A one-dimensional cluster ABC with contact forces

The real line holds one particle A of mass 1, one particle B of mass 4 and one particle C of mass 1. H = Σpᵢ²/2mᵢ + Σgᵢⱼδ(xᵢ − xⱼ) over three pairs (ħ = 1), where g(AB) = −3, g(AC) = −1 and g(BC) = 0. Is ABC stable, and where is the bottom E of its spectrum?

Decimal bounds, including those on the margin of stability, are rounded outwards (lower ones down, upper ones up). Percentages come from the printed bounds.

A pair of reduced mass μ has the cusp exp(−κ|x|), with κ = −μg: κ(AB) = 3 × 4/5 = 12/5, κ(AC) = 1 × 1/2 = 1/2 and κ(BC) = 0 × 4/5 = 0. So AB is bound at −½ × 12/5 × 3 = −18/5 and AC is bound at −½ × 1/2 × 1 = −1/4.

Hall–Post: the internal kinetic energy is the sum of the pairs' relative ones with weights (mᵢ + mⱼ)/6, and each weight divides that pair's energy. That gives E ≥ −(18/5)/(5/6) − (1/4)/(1/3) = −507/100 = −5.0700.

Barta: E is at least the least Hψ/ψ of any positive ψ. The product ψ of the three cusps cancels every δ, and decays in each gap at the rate a = Σκ of the pairs spanning it. With vᵢ = −∂ᵢ ln ψ/mᵢ, the three orderings up to reflection have
ordering | a | v | Hψ/ψ = −Σ½mv² | probability
ABC | 29/10, 1/2 | −29/10, 3/5, 1/2 | −841/200 − 18/25 − 1/8 = −101/20 | 12/29
ACB | 29/10, 12/5 | −29/10, 1/2, 3/5 | −841/200 − 1/8 − 18/25 = −101/20 | 5/58
BAC | 12/5, 1/2 | −3/5, 19/10, 1/2 | −18/25 − 361/200 − 1/8 = −53/20 | 1/2
The least value, in ABC and ACB, proves E ≥ −101/20 = −5.0500. The probabilities go as 1/Πa, and averaging gives E ≤ −77/20 = −3.8500.

The v need not be a gradient. Squaring ∂ᵢ + mᵢvᵢ proves E ≥ −max Σ½mv² whenever the separation speeds of two neighbours, before and after their exchange, add up to at least −2g: 6 for AB, 2 for AC and 0 for BC. The optimum rounds to this, with v reversed and negated in mirror images.
ordering | v | Σ½mv²
ABC | −2.58, 0.49, 0.61 | 3.99445
ACB | −2.58, 0.61, 0.49 | 3.99445
BAC | −0.78, 2.15, 0.96 | 3.98885
In ABC, for instance, AB has 3.07 + 2.93 = 6 with BAC and BC has 0.12 − 0.12 = 0 with ACB. Hence E ≥ −3.99445.

For an upper bound, let the rate in a gap depend freely on the two groups that it separates: a = 2.7 for A–BC, 2.7 for B–AC and 0.7 for C–AB.
ordering | probability | v | Σ½mv² | contacts Σga
ABC | 0.4426 | −2.7, 0.5, 0.7 | 4.390 | −8.1
ACB | 0.1148 | −2.7, 0, 0.675 | 4.556 | −2.7
BAC | 0.4426 | −0.675, 2, 0.7 | 3.156 | −8.1 − 0.7 = −8.8
The unrounded entries give E ≤ −3.9271, and sums of 3, 8 and 24 such functions give −3.9402, −3.9481 and −3.9495 (0.58 s).

Against E ≤ −3.9495, relative gaps are 28% for Hall–Post, 28% for Barta and 1.1% for the unrounded v, whose bound is −3.9923 (9 ms). Uncertified, the optimum's multipliers (and the trial state) give probability 0.468 (0.457) to ABC, 0.387 (0.423) to BAC and 0.145 (0.120) to ACB, while ⟨δ⟩ is 2.41 (2.41) for AB, 0.75 (0.65) for AC and 0.57 (0.61) for BC.

Thresholds are −18/5 for C + AB, −1/4 for B + AC and 0 for A + BC. So ABC is stable, by at least 0.3495 and at most 0.3923, against C + AB.